Extending a lower bound as orbitals are added: one O–H σ bond and three lone pairs of hydrogen thioperoxide

Hydrogen thioperoxide (H₂OS, SMILES OS). Bond lengths in Å: O–H3 0.96. We keep 8 electrons in 7 localized RHF/6-31G* orbitals, and freeze the other 18. Filled in the mean field: 1 = σ(O–H3), 2 = sp(O), 3 = p(O), 4 = p(S). Empty: 5 = σ*(O–H3), 6 = outer p(O), 7 = outer sp(O). Outer orbitals lie beyond the valence shells.

Let a_p and b_p remove an up and a down electron from orbital p, and E_pq = a_p†a_q + b_p†b_q. Then H = Σ h_pq E_pq + ½ Σ (pq|rs) (E_pq E_rs − δ_qr E_ps) is defined by these rounded integrals, with h_pq = h_qp and (pq|rs) = (qp|rs) = (rs|pq). Any others are set to zero. That can drop small repulsion integrals, apart from their mean field, which we add to h. With that and the rounding, this H is only a model of the active space. Energies are in millihartree.
h11 = −4740, h22 = −4684, h33 = −4400, h44 = −2457, h55 = −3262, h66 = −2810, h77 = −2708, h12 = −307, h13 = 2, h14 = 33, h15 = −747, h17 = −115, h24 = −57, h25 = −1, h27 = 806, h34 = 20, h36 = 855, h45 = 16, h46 = 48, h47 = −128, h56 = 4, h57 = −112, h67 = −4
(11|11) = 855, (11|22) = 586, (11|33) = 647, (11|44) = 257, (11|55) = 712, (11|66) = 558, (11|77) = 504, (22|22) = 891, (22|33) = 706, (22|44) = 261, (22|55) = 524, (22|66) = 613, (22|77) = 721, (33|33) = 755, (33|44) = 276, (33|55) = 548, (33|66) = 643, (33|77) = 589, (44|44) = 474, (44|55) = 239, (44|66) = 269, (44|77) = 257, (55|55) = 676, (55|66) = 488, (55|77) = 456, (66|66) = 584, (66|77) = 534, (77|77) = 632
(12|12) = 30, (13|13) = 60, (15|15) = 179, (16|16) = 20, (17|17) = 13, (23|23) = 92, (25|25) = 39, (26|26) = 34, (27|27) = 165, (35|35) = 24, (36|36) = 154, (37|37) = 26, (56|56) = 22, (57|57) = 22, (67|67) = 50
(11|12) = 29, (11|14) = 12, (11|15) = 97, (11|17) = 25, (11|25) = 50, (11|27) = −125, (11|36) = −152, (11|45) = −8, (11|46) = −8, (11|47) = 20, (11|57) = 42, (22|12) = 27, (22|15) = 166, (22|17) = 17, (22|25) = −35, (22|27) = −233, (22|36) = −200, (22|46) = −8, (22|47) = 26, (22|57) = 10, (33|12) = 30, (33|15) = 165, (33|17) = 23, (33|27) = −169, (33|36) = −201, (33|46) = −9, (33|47) = 23, (33|57) = 21, (44|12) = −10, (44|15) = 21, (44|25) = −11, (44|47) = −9, (55|12) = 11, (55|14) = 10, (55|15) = 17, (55|17) = 11, (55|25) = 42, (55|27) = −108, (55|36) = −123, (55|45) = −10, (55|47) = 17, (55|57) = 45, (66|12) = 23, (66|15) = 130, (66|17) = 18, (66|27) = −141, (66|36) = −160, (66|46) = −8, (66|47) = 19, (66|57) = 17, (77|12) = 17, (77|15) = 128, (77|17) = 15, (77|25) = −29, (77|27) = −162, (77|36) = −145, (77|47) = 21
(12|15) = 25, (12|25) = 23, (12|27) = −11, (12|36) = −16, (12|57) = −13, (13|16) = −14, (13|23) = 41, (13|26) = −17, (13|35) = 30, (13|56) = −31, (13|67) = 23, (15|17) = 18, (15|25) = −15, (15|27) = −78, (15|36) = −98, (16|23) = −13, (16|26) = 11, (16|35) = −18, (16|56) = 10, (17|25) = −9, (17|27) = −11, (17|36) = −11, (17|57) = 9, (23|26) = −37, (23|35) = 17, (23|37) = −16, (23|56) = −22, (23|67) = 60, (26|35) = −11, (26|37) = 27, (26|56) = 8, (26|67) = −19, (27|36) = 118, (27|57) = −21, (35|56) = −16, (36|57) = −15, (56|67) = −14

We have numbered the empty orbitals roughly in order of falling occupation, from a preliminary diagonalization of the whole active space. We begin with orbitals 1 to 5, dropping every term of H that has another, and then bring back the others one at a time. H, E₀, the operators and the sums over orbitals always refer to the orbitals kept so far.

E₀ is the lowest energy of this finite-basis H for 8 electrons with total spin 0. ⟨H⟩ is linear in the moments γ_pq = ⟨E_pq⟩ and Γ(pq|rs) = ⟨E_pq E_rs⟩ − δ_qr γ_ps, the spin-free one- and two-electron reduced density matrices (RDMs). As H is real, we can take the state to be real, with γ_pq = γ_qp and Γ(pq|rs) = Γ(rs|pq) = Γ(qp|sr). Minimizing ⟨H⟩ over all values of the moments that meet a chosen set of necessary conditions is a semidefinite program, and gives a lower bound (the variational 2-RDM method, or bootstrap).

Our operators are the excitations E_pq, the triplet excitations M_pq = √6 b_p†a_q, the singlet pairs S_pq = b_q a_p + b_p a_q, the triplet pairs T_pq = √6 a_q a_p, the hole pairs S† and T†, and c_p = √2 a_p and c†. The square roots only clear fractions. Averaging a state over all directions of its spin leaves γ and Γ unchanged, so we always do so, for trial states too. Then γ and Γ determine the averages of our operators' products. Normal ordering gives
⟨E_pq†E_rs⟩ = δ_pr γ_qs + Γ(qp|rs)
⟨M_pq†M_rs⟩ = 3δ_pr γ_qs − Γ(qp|rs) − 2Γ(qs|rp)
⟨S_pq†S_rs⟩ = Γ(pr|qs) + Γ(ps|qr)
For holes, add 2δ_pq w_rs + 2δ_rs w_pq − δ_ps w_rq − δ_rq w_ps to each Γ(pq|rs), where w = δ − γ.

The N-representability conditions that we impose are:
- Sum rules, two for the number of electrons and one for the total spin: Σ γ_pp = 8, Σ_r Γ(pq|rr) = 7γ_pq and Σ_r Γ(pr|rq) = −2γ_pq.
- Box bounds: 0 ≤ γ_pp ≤ 2, 0 ≤ Γ(pp|qq) ≤ 4, and any other γ is within ±1 and Γ within ±2.
- ⟨A†A⟩ ≥ 0 for each single operator A above.
- The square O†O has ⟨O†O⟩ ≥ 0 for every real combination O of the operators in a chosen basis, so that their moment matrix ⟨A†B⟩ is positive semidefinite. It has a block for each type of operator, and the constant 1 counts as type E. Complete blocks give the P (S, T), Q (S†, T†) and G (E, M) conditions. With only two holes, as at the start, Q alone would already be exact.

This H is small enough to diagonalize, so we do that first. To make a trial state, we take the main kets of the exact lowest state, and optimize and round their amplitudes. This trial state, which we don't normalize, gives an upper bound. In its kets, pq creates the singlet pair a_p†b_q† + a_q†b_p†, and pp creates a_p†b_p†.
ψ = 100|11 22 33 44⟩ − 9|22 33 44 55⟩ − 2|11 33 44 55⟩ − 2|12 33 44 55⟩ − |11 22 44 55⟩ − |15 22 33 44⟩
Its energy is U ≈ −19036.589, and its correlation energy, counted from its first ket, is 17.6. The orbitals hold 1.98, 2.00, 2.00, 2.00 and 0.02 electrons. By the gap we mean U minus the lower bound, and by a gain or loss a rise or fall of the lower bound. We also solve with complete blocks beforehand, and use that bound and E₀ to judge our progress and decide when to stop.

We start with the operators that come nearest to annihilating ψ, those whose ⟨A†A⟩ in ψ is under 0.1 times its average over all states with this number and spin:
Block E: all but the constant, E11, E22, E33, E44, E51, E52, E53 and E54
Block M: all but M51, M52, M53 and M54
Block S: S15, S25, S35, S45, S55
Block S†: all but S11† and S55†
Block T: T15, T25, T35, T45
Block c: c5
Block c†: all but c5†
The bound is then −19565.

At each step we look for single operators or small groups that would rule out the current minimizer, and shortlist them, mainly by cheap estimates that use ψ. We try each candidate by solving again, and keep the one that raises the bound most per operator. Those that we show or work through are picked afterwards: the winner, and a sample that favours large gains and violations. Choices are made before rounding, and ties or very near ties are broken arbitrarily. Gains, losses and computed bounds follow from the rounded gaps, so a very small gain or loss shows as zero. Moments, matrix entries, weights and other diagnostics are each rounded from unrounded values, so they can disagree in the last digits, or show as zero when small. Numbers are computed in floating point unless they are called proved. Proved bounds are rounded outwards, and the windows between them come from the printed numbers, as do percentages. By the minimizer we mean the optimal moments, taken near their analytic centre if they aren't unique.

In tables, O combines the new operators, and perhaps some already in the basis, so that its square has a negative average at the minimizer.

Steps 1 to 3, showing only what we keep:
step | gap | add | O | ⟨O†O⟩ | in ψ | gain
1 | 528 | M51 | M15 − M25 − M51 | −18 | 4.7 | 401
2 | 126.6 | S55† | S33† + 0.6 S55† | −3.4 | 1.4 | 124.9
3 | 1.726 | S11† | S11† + 0.1 S55† | −0.0081 | 0.00040 | 1.578

With 3 operators added, the gap is 0.148. We stop here, and accept this gap against the 0.148 that complete blocks would leave. We try removing each operator in turn, and drop 38 that add little. We keep these, with a gap of 0.156:
Block E: E31, E32, E41, E42
Block M: all but M13, M14, M24, M31, M33, M34, M43, M52, M53 and M54
Block S†: all but S23†, S24†, S34† and S44†

The sum-of-squares certificate for the conditions that we chose, rounded to rational numbers and verified in exact arithmetic, proves E₀ ≥ −19036.746.

With the trial state, we have proved −19036.746 ≤ E₀ ≤ −19036.589, a window of 0.157, or 0.89% of ψ's correlation energy. Our earlier diagonalization gave E₀ ≈ −19036.737, so the lower bound is off by 0.009 and the upper by 0.148.

Now bring back orbital 6, outer p(O). That can lower E₀, so the last lower bound need not hold.

As before, we first diagonalize H, solve with complete blocks, and make a trial state:
ψ = 500|11 22 33 44⟩ − 42|22 33 44 55⟩ − 29|11 22 44 66⟩ + 13|15 22 36 44⟩ − 10|11 33 44 55⟩ − 10|12 33 44 55⟩ − 7|11 22 44 55⟩ − 5|13 22 44 56⟩ − 4|11 33 44 66⟩ − 4|15 22 33 44⟩ + 4|22 44 55 66⟩ + 2|11 25 33 44⟩ + 2|11 26 35 44⟩ + 2|14 22 33 55⟩ − 2|22 33 44 66⟩ − |11 25 36 44⟩ + |12 33 44 66⟩ + |22 36 44 55⟩
Its energy is U ≈ −19056.853, and its correlation energy, counted from its first ket, is 38. The orbitals hold 1.98, 2.00, 1.99, 2.00, 0.02 and 0.01 electrons.

With the basis that we have, the bound is −23256.

The dual solution is a certificate: it writes ⟨H⟩ as the bound plus nonnegative terms, such as weighted squares. A term's slack is its value in ψ, so the slacks add up to the gap and show where the bound, or ψ, falls short. In a tight certificate, an operator's square can therefore have a large weight only if the operator nearly annihilates ψ. A certificate's split into squares isn't unique, so squares that we quote in different places can come from different splits.

No operator in the basis acts on the new orbital yet. So for as long as box bounds account for over 30% of the gap, we try whole classes of operators that do, and keep the class that gains most per operator if it closes at least a fifth of the gap. The gap is 4199.
Terms with most slack, taking at most one from each block: 261(2 + Γ(36|44)) has 522; 196(2 − Γ(15|63)) has 395.
The off-diagonal moments that lower the minimizer's energy most, relative to ψ, are Γ(33|36) = 2 (0.00 in ψ; coefficient −402 in ⟨H⟩, counting every term with this moment), Γ(22|36) = 2 (0.00 in ψ; coefficient −400 in ⟨H⟩) and Γ(15|33) = −2.00 (−0.03 in ψ; coefficient 330 in ⟨H⟩).
add | gain
E16, E26, E36, E46, E56 | 639
E16, E26, E36, E46, E56, E61, E62, E63, E64, E65, E66 | 1658
E61, E62, E63, E64, E65 | 502
M16, M26, M36, M46, M56 | 1832
M16, M26, M36, M46, M56, M61, M62, M63, M64, M65, M66 | 3039
M61, M62, M63, M64, M65 | 1454
S16, S26, S36, S46, S56, S66 | 107
S16†, S26†, S36†, S46†, S56†, S66† | 1898
T16, T26, T36, T46, T56 | 138
T16†, T26†, T36†, T46†, T56† | 125
We keep M16, M26, M36, M46 and M56.

The gap is 2367.
Terms with most slack: 178(2 − Γ(15|36)) has 334; 165(2 − Γ(15|63)) has 333; 166(2 + Γ(36|44)) has 332.
Off the diagonal, the energy is lowered most by Γ(33|36) = 2 (0.00 in ψ; coefficient −402 in ⟨H⟩), Γ(11|36) = 2 (0.00 in ψ; coefficient −304 in ⟨H⟩), Γ(36|55) = 2 (0.00 in ψ; coefficient −246 in ⟨H⟩) and Γ(22|36) = 1.01 (0.00 in ψ; coefficient −400 in ⟨H⟩).
add | gain
E16, E26, E36, E46, E56 | 132
E16, E26, E36, E46, E56, E61, E62, E63, E64, E65, E66 | 1178
E61, E62, E63, E64, E65 | 477
M61, M62, M63, M64, M65 | 998
M61, M62, M63, M64, M65, M66 | 1207
S16, S26, S36, S46, S56, S66 | 178
S16†, S26†, S36†, S46†, S56†, S66† | 1341
T16, T26, T36, T46, T56 | 47
T16†, T26†, T36†, T46†, T56† | 44
We keep S16†, S26†, S36†, S46†, S56† and S66†.

The gap is 1026.
Slack in each block or other part of the certificate, leaving out any that rounds to zero: box bounds 841, single operators 3, E 1, M 37, S† 144.
Off the diagonal, the energy is lowered most by Γ(11|36) = 2 (0.00 in ψ; coefficient −304 in ⟨H⟩), Γ(22|36) = 1.38 (0.00 in ψ; coefficient −400 in ⟨H⟩), Γ(36|55) = 2 (0.00 in ψ; coefficient −246 in ⟨H⟩) and Γ(15|36) = 2 (0.12 in ψ; coefficient −196 in ⟨H⟩).
add | gain
E16, E26, E36, E46, E56 | 26
E16, E26, E36, E46, E56, E61, E62, E63, E64, E65, E66 | 225
E61, E62, E63, E64, E65 | 177
M61, M62, M63, M64, M65 | 481
M61, M62, M63, M64, M65, M66 | 648
S16, S26, S36, S46, S56, S66 | 108
T16, T26, T36, T46, T56 | 1
T16†, T26†, T36†, T46†, T56† | 58
We keep M61, M62, M63, M64, M65 and M66.

The gap is 378.
Terms with most slack: the square of M35 + 0.53 M65 + 0.46 M61 + 0.09 M16 + … with weight 113 has 118; 41(2 + Γ(36|44)) has 81.
add | gain
E16, E26, E36, E46, E56 | 4
E16, E26, E36, E46, E56, E61, E62, E63, E64, E65, E66 | 101
E61, E62, E63, E64, E65 | 86
S16, S26, S36, S46, S56, S66 | 28
T16, T26, T36, T46, T56 | 1
T16†, T26†, T36†, T46†, T56† | 1
We keep E61, E62, E63, E64 and E65.

Steps 1 to 8, showing only what we keep:
step | gap | add | O | ⟨O†O⟩ | in ψ | gain
1 | 292.1 | M43 | M43 − M46 | −6.7 | <0.01 | 174.0
2 | 118.1 | E15 | E15 − 0.5 E63 | −0.69 | 0.40 | 66.7
3 | 51.4 | E36, E51 | E36 − 0.7 E15 − 0.3 E51 | −0.21 | 0.085 | 33.5
4 | 17.88 | M13 | M13 + M26 | −1.2 | 0.05 | 6.14
5 | 11.74 | E25 | E25 + 0.5 E36 + 0.2 E63 | −0.059 | 0.059 | 3.29
6 | 8.45 | E33 | E15 + 0.1 E51 − 0.08 E63 + 0.03 E33 | −0.0039 | 0.0043 | 0.77
7 | 7.68 | E44 | E15 + 0.5 E33 − 0.5 E44 + 0.1 E51 − 0.1 E63 | −0.018 | 0.0092 | 1.34
8 | 6.34 | E52 | E15 + 0.1 E51 − 0.07 E63 − 0.03 E52 | −0.0014 | 0.0015 | 0.81

If a square averages to −v at the minimizer, forcing it up to zero should raise the bound by about kv²/2, where k is its stiffness. A new operator often gains more than that, since it allows other squares too. One extra solve gives the stiffness of every square: 1/k = gᵀ(∇²Φ)⁻¹g, where g is the gradient of that average with respect to the independent moments, and Φ = −μ Σ log det is the interior-point solver's barrier, summed over the blocks and scalar inequalities, at the central path's point with μ = gap/200. These estimates can be a poor guide, so we leave them out at steps where box bounds account for much of the gap.

Step 9. The gap is 5.53. We try 31 candidates, and show 9.
Terms with most slack: the square of M56 − 0.45 M13 − 0.3 M16 + 0.16 M26 + … with weight 59 has 0.9; the square of S22† + 0.97 S33† + 0.9 S11† + 0.46 S25† + … with weight 74 has 0.7; the square of E36 − 0.54 E15 − 0.12 E33 + 0.12 E44 + … with weight 452 has 0.5.
(a) The minimizer has Γ(22|66) = 0.027 (0.022 in ψ) and Γ(12|66) = 0.0025 (0.0003 in ψ; coefficient 46 in ⟨H⟩). For A = M26, B = M16, C = M53 and D = M61,
⟨A†A⟩ = 3γ66 − 2Γ(22|66) − Γ(26|62) = 0.0037
⟨A†B⟩ = −2Γ(12|66) − Γ(16|62) = −0.0051, ⟨B†B⟩ = 3γ66 − 2Γ(11|66) − Γ(16|61) = 0.018
⟨A†C⟩ = −2Γ(25|36) − Γ(26|35) = −0.089, ⟨B†C⟩ = −2Γ(15|36) − Γ(16|35) = −0.251, ⟨C†C⟩ = 3γ33 − 2Γ(33|55) − Γ(35|53) = 5.90
⟨A†D⟩ = −3Γ(16|26) = 0.02, ⟨B†D⟩ = −3Γ(16|16) = 0.15, ⟨C†D⟩ = −2Γ(13|56) − Γ(16|53) = −0.01, ⟨D†D⟩ = 3γ11 − 2Γ(11|66) − Γ(16|61) = 5.91
So O = A + 0.9B + 0.05C − 0.03D has ⟨O†O⟩ = −0.012, against 0.0065 in ψ.
Adding M53 would give the enlarged matrix the lowest eigenvalue −0.011, whose eigenvector's square has stiffness 300, which suggests a gain of 0.02. It gains 0.54.
(b) The minimizer has Γ(26|35) = 0.07 (0.02 in ψ; coefficient −22 in ⟨H⟩) and Γ(13|32) = −0.0072 (−0.0039 in ψ; coefficient 82 in ⟨H⟩). For A = S23†, B = S13† and C = S56†,
⟨A†A⟩ = 2 − γ22 − γ33 + Γ(22|33) + Γ(23|32) = 0
⟨A†B⟩ = −γ12 + Γ(12|33) + Γ(13|32) = −0.0010, ⟨B†B⟩ = 2 − γ11 − γ33 + Γ(11|33) + Γ(13|31) = 0.008
⟨A†C⟩ = Γ(25|36) + Γ(26|35) = 0.078, ⟨B†C⟩ = Γ(15|36) + Γ(16|35) = 0.123, ⟨C†C⟩ = 2 − γ55 − γ66 + Γ(55|66) + Γ(56|65) = 1.98
So O = A + 0.8B − 0.1C has ⟨O†O⟩ = −0.012, against 0.0074 in ψ.
Adding S23† would give eigenvalue −0.0078 and stiffness 24, so we expect less than 0.01. It gains 0.96.
Gains from other candidates: the constant → 0.13; E34 → 0.00; E45 → 0.01; E66 → 0.43; M31 → 0.09; M52 → 0.63; T15† and T25† → 0.20.
We keep S23†, which puts a singlet pair into sp(O) and p(O). Since S23† puts an electron into the nearly full sp(O), it nearly annihilates ψ, and its square averages to about 0 there. The new certificate has S23† in the square of S23† + 0.41 S13† − 0.1 S35† − 0.03 S56† + …, with weight 391, and its cross terms with S23† supply −21 of the coefficient −22 of Γ(26|35) in ⟨H⟩.

Step 10. The gap is 4.57. We try 31 candidates, and show 6.
add | lowest eigenvector of the enlarged matrix | eigenvalue −v | eigenvector's square in ψ | k | kv²/2 | gain
E21 | 0.7 E36 + 0.4 E21 − 0.4 E15 + 0.2 E41 + … | −0.0011 | 0.00077 | 35000 | 0.02 | 0.17
E56 | 0.8 E31 − 0.5 E65 − 0.4 E56 + … | −0.0059 | 0.0041 | 4500 | 0.08 | 0.16
M31 | 0.6 M31 + 0.4 M13 − 0.4 M56 − 0.4 M45 + … | −0.015 | 0.0064 | 180 | 0.02 | 0.35
M52 | 0.7 M25 − 0.6 M15 − 0.2 M55 − 0.03 M52 + … | −0.0061 | 0.0020 | 200 | <0.01 | 0.26
M53 | 0.6 M16 − 0.5 M56 + 0.3 M43 + 0.03 M53 + … | −0.0039 | 0.0075 | 100 | <0.01 | 0.09
S33, S55, S66 | 0.9 S66 + 0.3 S55 + 0.08 S33 | −0.010 | 0.0061 | 3800 | 0.19 | 0.22
We keep M31, which moves an electron from σ(O–H3) to p(O) and flips its spin. Since M31 puts an electron into the nearly full p(O), it nearly annihilates ψ, and its square averages to only 0.025 there. The new certificate has M31 in the square of M23 + 0.5 M13 + 0.38 M35 + 0.26 M31 + …, with weight 86.

Steps 11 to 13, showing only what we keep:
step | gap | add | O | ⟨O†O⟩ | in ψ | gain
11 | 4.22 | E66 | E33 − E44 + E66 − 0.6 E25 | −0.0079 | 0.0018 | 0.35
12 | 3.87 | 1 | E66 + 0.93 E33 − 1.85 | −0.0017 | 0.0012 | 0.33
13 | 3.54 | E55 | E36 + 0.2 E55 − 0.06 E51 + 0.06 E63 | −0.0013 | 0.0014 | 0.28

With 36 operators added, the gap is 3.26. We stop here to keep the program small. We try removing each operator in turn, and drop 11 that add little. We keep these, with a gap of 3.45:
Block E: 1, E15, E25, E31, E33, E36, E44, E51, E52, E55, E63, E65, E66
Block M: all but M12, M14, M24, M33, M34, M52, M53, M54, M61 and M64
Block S†: all but S24†, S34†, S44†, S45† and S46†

The sum-of-squares certificate for the conditions that we chose, rounded to rational numbers and verified in exact arithmetic, proves E₀ ≥ −19060.31.

With the trial state, we have proved −19060.31 ≤ E₀ ≤ −19056.85, a window of 3.46, or 9.1% of ψ's correlation energy. Our earlier diagonalization gave E₀ ≈ −19056.95, so the lower bound is off by 3.36 and the upper by 0.10.

Now bring back orbital 7, outer sp(O).

As before, we first diagonalize H, solve with complete blocks, and make a trial state:
ψ = 500|11 22 33 44⟩ − 41|22 33 44 55⟩ − 27|11 22 44 66⟩ − 25|11 33 44 77⟩ − 12|11 27 36 44⟩ + 11|15 22 36 44⟩ − 10|11 33 44 55⟩ − 10|12 33 44 55⟩ + 9|15 27 33 44⟩ − 7|11 22 44 55⟩ + 6|11 23 44 67⟩ − 5|11 22 44 77⟩ − 5|11 33 44 66⟩ − 5|13 22 44 56⟩ − 4|15 22 33 44⟩ − 4|22 33 44 57⟩ + 3|11 26 35 44⟩ + 3|11 44 66 77⟩ − 3|12 33 44 57⟩ − 3|12 33 44 77⟩ + 3|22 44 55 66⟩ − 2|15 27 44 66⟩ + 2|17 22 36 44⟩ − 2|22 33 44 66⟩ + 2|27 36 44 55⟩ + 2|33 44 55 77⟩ − |15 36 44 77⟩
Its energy is U ≈ −19083.270, and its correlation energy, counted from its first ket, is 64. The orbitals hold 1.98, 1.99, 1.99, 2.00, 0.02, 0.01 and 0.01 electrons.

With the basis that we have, the bound is −25406.

The gap is 6323.
Slack by part: box bounds 6291, single operators 8, E 8, M 8, S† 8.
Terms with most slack: 239(2 + Γ(27|44)) has 479; 236(2 + Γ(27|63)) has 476; 236(2 + Γ(27|36)) has 444.
Off the diagonal, the energy is lowered most by Γ(22|27) = 2 (0.00 in ψ; coefficient −466 in ⟨H⟩), Γ(27|33) = 2 (0.00 in ψ; coefficient −338 in ⟨H⟩) and Γ(27|77) = 2 (0.00 in ψ; coefficient −324 in ⟨H⟩).
add | gain
E17, E27, E37, E47, E57, E67 | 3576
E17, E27, E37, E47, E57, E67, E71, E72, E73, E74, E75, E76, E77 | 4559
E71, E72, E73, E74, E75, E76 | 2950
M17, M27, M37, M47, M57, M67 | 4374
M17, M27, M37, M47, M57, M67, M71, M72, M73, M74, M75, M76, M77 | 6059
M71, M72, M73, M74, M75, M76 | 3438
S17, S27, S37, S47, S57, S67, S77 | 187
S17†, S27†, S37†, S47†, S57†, S67†, S77† | 2771
T17, T27, T37, T47, T57, T67 | 20
T17†, T27†, T37†, T47†, T57†, T67† | 3
We keep M17, M27, M37, M47, M57 and M67.

The gap is 1949.
Terms with most slack: 165(2 + Γ(27|27)) has 314; 143(2 − Γ(15|72)) has 289.
Off the diagonal, the energy is lowered most by γ27 = −0.91 (0.00 in ψ; coefficient 1612 in ⟨H⟩), Γ(27|77) = 1.44 (0.00 in ψ; coefficient −324 in ⟨H⟩), Γ(15|72) = 2 (−0.02 in ψ; coefficient −156 in ⟨H⟩) and Γ(27|27) = −2 (−0.10 in ψ; coefficient 165 in ⟨H⟩).
add | gain
E17, E27, E37, E47, E57, E67 | 1119
E17, E27, E37, E47, E57, E67, E71, E72, E73, E74, E75, E76, E77 | 1835
E71, E72, E73, E74, E75, E76 | 909
M71, M72, M73, M74, M75, M76 | 1642
M71, M72, M73, M74, M75, M76, M77 | 1685
S17, S27, S37, S47, S57, S67, S77 | 203
S17†, S27†, S37†, S47†, S57†, S67†, S77† | 1319
T17, T27, T37, T47, T57, T67 | 19
T17†, T27†, T37†, T47†, T57†, T67† | 16
We keep M71, M72, M73, M74, M75 and M76.

Step 1. The gap is 307. We try 29 candidates, and show 12.
(a) The minimizer has Γ(47|76) = 2 (0.00 in ψ; coefficient 0 in ⟨H⟩), γ66 = 0.10, γ77 = 0.14, Γ(44|66) = 0.11, Γ(46|64) = −0.06, Γ(46|77) = −1.02 and Γ(77|77) = 0.14. For O = M46 + M77,
⟨O†O⟩ = [3γ66 − 2Γ(44|66) − Γ(46|64)] + [3γ77 − 3Γ(77|77)] − 2[Γ(46|77) + 2Γ(47|76)] = 0.14 + 0.00 − 5.96 = −5.82, against 0.02 in ψ.
Adding M77 would give eigenvalue −4.1 and stiffness 1.6, so we expect 13. It gains 43.
(b) The minimizer has Γ(15|27) = 1.22 (0.08 in ψ; coefficient −156 in ⟨H⟩), γ22 = 1.85, γ77 = 0.135, Γ(11|77) = 0.20, Γ(17|25) = −0.98, Γ(17|71) = −0.14, Γ(22|55) = 0.16 and Γ(25|52) = −0.06. For O = M17 + 0.3 M52,
⟨O†O⟩ = [3γ77 − 2Γ(11|77) − Γ(17|71)] + 0.09[3γ22 − 2Γ(22|55) − Γ(25|52)] − 0.6[2Γ(15|27) + Γ(17|25)] = 0.15 + 0.48 − 0.88 = −0.25, against 0.45 in ψ.
Adding M52 would give eigenvalue −0.60 and stiffness 86, so we expect 15. It gains 44.
(c) The minimizer has Γ(27|36) = −1.07 (−0.12 in ψ; coefficient 236 in ⟨H⟩), γ11 = 1.92, γ33 = 1.88, Γ(15|51) = −0.14, Γ(15|63) = −0.07, Γ(27|72) = 0 and Γ(36|63) = −0.01. For O = E27 − 0.5 E51 + 0.4 E63,
⟨O†O⟩ = [γ77 + Γ(27|72)] + 0.25[γ11 + Γ(15|51)] + 0.16[γ33 + Γ(36|63)] − Γ(15|27) + 0.8Γ(27|36) − 0.4Γ(15|63) = 0.14 + 0.45 + 0.30 − 1.22 − 0.86 + 0.03 = −1.16, against 0.66 in ψ.
Adding E27 would give eigenvalue −1.1 and stiffness 210, so we expect 127. It gains 202.
Gains from other candidates: E12 → 8; E34 → 19; E71 → 37; E72 → 195; M33 → 43; S17† → 21; S27† → 20; T47 and T67 → 17; T34† and T36† → 17.
We keep E27, which moves an electron from outer sp(O) to sp(O).

Step 2. The gap is 105.4. We try 29 candidates, and show 7.
Terms with most slack: the square of E27 + 0.54 E36 − 0.51 E15 − 0.53 + … with weight 370 has 24; the square of M27 − 0.2 M11 − 0.2 M21 − 0.18 M72 + … with weight 137 has 17.
Off the diagonal, the energy is lowered most by Γ(27|36) = −0.28 (−0.12 in ψ; coefficient 236 in ⟨H⟩), Γ(27|27) = −0.31 (−0.10 in ψ; coefficient 165 in ⟨H⟩), γ47 = 0.13 (0.00 in ψ; coefficient −256 in ⟨H⟩) and Γ(27|33) = 0.06 (0.00 in ψ; coefficient −338 in ⟨H⟩).
add | eigenvector | −v | in ψ | k | kv²/2 | gain
E34 | 0.7 E36 + 0.7 E34 + 0.03 E63 − 0.03 E51 + … | −2.0 | 0.01 | 60 | 120 | 18.2
E43 | 0.8 E43 + 0.5 E63 + 0.1 E27 + 0.07 E36 + … | −1.3 | 0.54 | 68 | 57 | 17.8
E72 | 0.6 E27 + 0.6 E36 − 0.4 E15 + 0.2 E72 + … | −0.094 | 0.051 | 5800 | 26 | 37.6
M33 | 0.7 M33 − 0.6 M46 − 0.3 M47 − 0.1 M74 + … | −3.5 | 0.10 | 2.3 | 14 | 22.6
M77 | 0.7 M77 + 0.6 M46 + 0.3 M47 + 0.09 M74 + … | −3.4 | 0.06 | 2.9 | 17 | 22.6
S34† | 0.7 S34† + 0.7 S36† + 0.05 S33† + … | −1.0 | 0.01 | 58 | 29 | 16.7
T34†, T36† | 0.7 T36† − 0.7 T34† | −3.0 | <0.01 | 14 | 63 | 17.4
We keep E72, which moves an electron from sp(O) to outer sp(O).

Step 3. The gap is 67.8. We try 29 candidates, and show 7.
Slack by part: box bounds 18, single operators 4, E 9, M 30, S† 7.
Terms with most slack: 4.7(2 − Γ(47|76)) has 9; 4.3(2 + Γ(34|63)) has 9.
Off the diagonal, the energy is lowered most by γ47 = 0.11 (0.00 in ψ; coefficient −256 in ⟨H⟩), Γ(33|46) = 1.00 (0.00 in ψ; coefficient −18 in ⟨H⟩), Γ(27|27) = −0.20 (−0.10 in ψ; coefficient 165 in ⟨H⟩) and Γ(22|47) = −0.23 (0.00 in ψ; coefficient 52 in ⟨H⟩).
add | O | ⟨O†O⟩ | in ψ | gain
E17 | E17 − 0.2 E63 | −0.10 | 0.074 | 5.3
E34 | E34 + E36 | −3.9 | 0.03 | 18.2
E64 | E33 − 0.9 E44 − 0.5 E64 | −0.43 | 0.55 | 13.9
M33 | M33 − M46 | −6.0 | 0.02 | 22.5
M77 | M46 + M77 | −6.0 | 0.02 | 22.5
S34† | S34† + S36† | −2.0 | 0.01 | 16.9
T47, T67 | T47 + T67 | −5.8 | 0.04 | 17.4
We keep M33, which flips the spin in p(O). The sum M33 + M66 is √6 times the spin-lowering operator of p(O) and outer p(O) together, whose spins largely cancel: its square averages to 0.0066 in ψ, against 0.022 for M33 alone. The new certificate has M33 in the square of M33 + 0.62 M66 + 0.34 M11 + 0.22 M55 + …, with weight 90.

Step 4. The gap is 45.3. We try 31 candidates, and show 8.
Off the diagonal, the energy is lowered most by Γ(27|27) = −0.20 (−0.10 in ψ; coefficient 165 in ⟨H⟩), Γ(26|37) = −0.16 (0.02 in ψ; coefficient 54 in ⟨H⟩), Γ(17|36) = 0.44 (0.02 in ψ; coefficient −22 in ⟨H⟩) and Γ(22|47) = −0.18 (0.00 in ψ; coefficient 52 in ⟨H⟩).
add | eigenvector | −v | in ψ | k | kv²/2 | gain
E12 | 0.7 E27 − 0.7 E12 + 0.1 E55 + 0.1 E66 + … | −0.050 | 0.010 | 280 | 0.4 | 1.2
E17 | 0.8 E17 − 0.3 E27 − 0.3 E36 − 0.2 E63 + … | −0.13 | 0.070 | 450 | 3.8 | 6.4
E71 | 0.9 E36 − 0.2 E71 − 0.2 E15 + 0.1 E25 + … | −0.10 | 0.088 | 620 | 3.1 | 7.4
M12 | 0.7 M12 + 0.6 M27 + 0.2 M21 − 0.2 M42 + … | −0.18 | 0.030 | 21 | 0.3 | 4.0
M14 | 0.8 M17 + 0.6 M14 − 0.09 M44 + 0.07 M15 + … | −0.16 | 0.053 | 5.1 | 0.1 | 0.8
M24 | 0.7 M27 − 0.6 M24 + 0.1 M26 + 0.1 M15 + … | −0.20 | 0.033 | 8.2 | 0.2 | 1.3
M61 | 0.9 M37 + 0.3 M35 − 0.3 M26 + 0.1 M61 + … | −0.065 | 0.070 | 1000 | 2.1 | 3.5
S77† | 0.7 S22† + 0.5 S33† + 0.4 S11† + 0.1 S77† + … | −0.086 | 0.071 | 1300 | 4.8 | 7.5
We keep S77†, which puts a singlet pair into outer sp(O). To see why S22† and S77† go together, note that S22†|11 33 44 77⟩ = S77†|11 22 33 44⟩. These kets have amplitudes −25 and 500 in ψ, so they cancel in S22† + 0.05 S77†. Its square averages to 0.0020 in ψ, against 0.012 for S22† alone. The new certificate has S77† in the square of S22† + 0.46 S33† + 0.37 S12† + 0.1 S77† + …, with weight 116, and its cross terms with S77† supply 47 of the coefficient 165 of Γ(27|27) in ⟨H⟩.

Steps 5 to 13, showing only what we keep:
step | gap | add | O | ⟨O†O⟩ | in ψ | gain
5 | 37.8 | E71 | E36 − 0.2 E71 | −0.060 | 0.092 | 8.0
6 | 29.84 | S67† | S23† + 0.2 S67† | −0.034 | 0.046 | 5.69
7 | 24.15 | E11 | E55 − 0.9 E66 + 0.8 E11 − 0.8 E33 | −0.017 | 0.0075 | 2.70
8 | 21.45 | M12 | M12 + M27 | −0.64 | 0.069 | 2.87
9 | 18.58 | S57† | S12† − 0.5 S11† − 0.1 S55† − 0.1 S57† | −0.014 | 0.014 | 1.35
10 | 17.23 | E47 | E47 − 0.6 E11 + 0.6 E44 | −0.12 | 0.012 | 0.95
11 | 16.28 | E23, E76 | E76 + 0.8 E23 | −0.034 | 0.0027 | 2.88
12 | 13.40 | E75 | E36 + 0.7 E15 − 0.5 E75 + 0.04 E72 | −0.0065 | 0.0067 | 0.54
13 | 12.86 | E22 | (no short one found with round coefficients and a sizeable violation) | – | – | 0.40

At step 13 we also tried adding many operators at once and pruning them, but got no better small group. With 26 operators added, the gap is 12.46. We stop here to keep the program small. We try removing each operator in turn, and drop M74, S16†, S25†, S26†, S35† and S36†, which add little. The gap is then 12.90.

The sum-of-squares certificate for the conditions that we chose, rounded to rational numbers and verified in exact arithmetic, proves E₀ ≥ −19096.18. These are some of its main squares:
weight | operator | slack
496 | E27 + 0.5 E36 + 0.26 E44 − 0.39 + … | 0.8
414 | E15 − 0.28 E55 − 0.26 E11 + 0.6 + … | 0.6
297 | E36 + 0.17 E44 − 0.07 E33 − 0.11 + … | 0.4
181 | E11 + 0.98 E55 + 0.64 E44 − 4.9 + … | 0.5
159 | S22† + 0.45 S12† + 0.44 S33† + 0.13 S15† + … | 1.3
The sum E11 + E55 counts the electrons in σ(O–H3) and σ*(O–H3) together, and that number fluctuates much less than its parts: its variance is 0.0036 in ψ, against 0.037 for E55 alone.

With the trial state, we have proved −19096.18 ≤ E₀ ≤ −19083.27, a window of 12.91, or 20% of ψ's correlation energy. Our earlier diagonalization gave E₀ ≈ −19083.82, so the lower bound is off by 12.36 and the upper by 0.55.

Here is a summary, with the gaps that complete blocks would leave, alone and with the T1 and T2 conditions (⟨O†O + OO†⟩ ≥ 0 for every cubic O):
orbitals | operators kept | gap | with P, Q and G | with T1 and T2 too
5 | 30 | 0.156 | 0.148 | 0.148
6 | 55 | 3.45 | 0.855 | 0.113
7 | 75 | 12.90 | 3.08 | 0.639